Free energy of the spin-½ transverse-field Ising ferromagnet on the Shastry–Sutherland lattice at T = 3

The infinite Shastry–Sutherland lattice has sites A, B, C and D in each cell (x,y). The bonds are A–B, A–B(−1,0), A–C, A–C(0,−1), A–D(−1,−1), B–C, B–D, B–D(0,−1), C–D, C–D(−1,0) and their translates, where a bare letter means cell 0. Each site has Pauli matrices X, Y, Z, and H is the sum of −XᵢXⱼ over bonds and −Zᵢ over sites. Bound f = −T ln tr e^(−H/T) per site.

Bounds are rounded outwards (lower ones down, upper ones up). Gaps and their scale Δ come from the printed numbers, and Δ is rounded up.

Cover the lattice with copies of a tile of N sites. The product of their Gibbs states gives Nf ≤ −T ln tr e^(−H_tile/T) + ⟨cut bonds⟩ (Gibbs–Bogoliubov). For a lower bound, put bonds related by H's symmetries in one class, and divide each coupling in the tile by the share of its class that the tiles keep. H is then the mean of that tiling's symmetric images, and as f is concave in H, Nf is at least the scaled tile's free energy.

The tile 1 = A, 2 = B, 3 = C, 4 = D has these levels.
even number of ↓: the characteristic polynomial has the factor E³ + E² − 29E + 3, and the levels are −5.955, −√5, −1, 0.104, 1 (×2), √5, 4.851
odd number of ↓: the characteristic polynomial has the factor E³ + 3E² − 21E − 31, and the levels are −5.723, −√5, −1.335, −1, 1, √5, 3, 4.058
With them unrounded, the trace is e^(1.98) + e^(1.91) + 2e^(0.75) + e^(0.44) + 2e^(1/3) + … ≈ 27.47, and the cut bonds average zero, so f ≤ −2.4848. Scaling 1–2, 1–3, 2–3, 2–4, 3–4 by 2 makes the trace e^(3.48) + e^(3.47) + e^(0.97) + e^(0.94) + e^(0.69) + … ≈ 78.112, so f ≥ −3.2687.

These are the bounds from the most compact tiles found, with times that leave out that search.
N | bonds kept | f ≥ | f ≤ | time
4 | 5 of 10 | −3.2687 | −2.4848 | 0.01 s
8 | 12 of 20 | −3.1117 | −2.5297 | 0.05 s

Now order the sites by y, then x, then letter. Give each a shield, a few earlier sites, and let h be its bonds to earlier sites plus its field. By strong subadditivity, f is at least the mean over sites of ⟨h⟩ − T[S(site and shield) − S(shield)]. Each term alone is at least −T ln λmax(R), where R is e^(−h/T) traced over the site.
A has the earlier neighbours B(−1,0), C(0,−1), D(−1,−1), and R has eigenvalues 2.226 (×6), 3.218 (×2). Its shield then grows by D(−1,0).
B has the earlier neighbours A, D(0,−1), and R has eigenvalues 2.112 (×2), 2.582 (×2). Its shield then grows by D(−1,0), C(1,−1).
C has the earlier neighbours B, A, D(−1,0), and R has eigenvalues 2.226 (×6), 3.218 (×2). Its shield then grows by D(1,−1).
D has the earlier neighbours C, B, and R has eigenvalues 2.112 (×2), 2.582 (×2). Its shield then grows by D(1,−1), D(−1,0).
So −(3/4) ln(3.218 × 2.582 × 3.218 × 2.582) gives f ≥ −3.18. The Markov entropy decomposition instead minimizes that mean over density matrices that agree wherever their images under H's symmetries overlap, with shields grown to k sites. Its gap to the best tiling's f ≤ −2.5297 is given relative to Δ = 0.787, the most that the best lower bound lets f lie below −T ln 2.
k | unknown averages | f ≥ | gap/Δ | time
2 | 80 | −2.9826 | 58% | 0.3 s
3 | 164 | −2.9466 | 53% | 0.3 s
4 | 819 | −2.8656 | 43% | 3 s

These are some uncertified averages in the density matrices that attain those bounds, with a dash where none of them holds the sites.
average | k = 2 | k = 3 | k = 4
⟨XX⟩ on A, B | 0.638 | 0.630 | 0.618
⟨XX⟩ on A, D(−1,−1) | 0.607 | 0.595 | 0.608
⟨Z⟩ on A | 0.213 | 0.221 | 0.224
⟨XX⟩ on B(−1,0), C(0,−1) | 0.955 | 0.950 | 0.610
⟨XX⟩ on B, D(−1,0) | 0.647 | 0.554 | 0.556
⟨XX⟩ on A, D(0,−1) | 0.953 | 0.822 | 0.606
⟨XX⟩ on D(0,−1), D(−1,0) | – | 0.662 | 0.618
⟨XX⟩ on C, D(1,−1) | – | 0.792 | 0.648
⟨XX⟩ on B, D(1,−1) | – | 0.792 | 0.873

With translations as the only lattice symmetry, k = 3 gives −2.9620. For comparison, the high-temperature series −T ln 2 − (7/4)T⁻¹ − T⁻² + (1/8)T⁻³ is no bound. It is set beside the bounds on f here.
T | k = 3 ≥ | tiles ≤ | series
12 | −8.510 | −8.425 | −8.470
6 | −4.565 | −4.378 | −4.478
3 | −2.947 | −2.529 | −2.769
3/2 | −2.613 | −1.881 | −2.614
3/4 | −2.601 | −1.745 | −4.335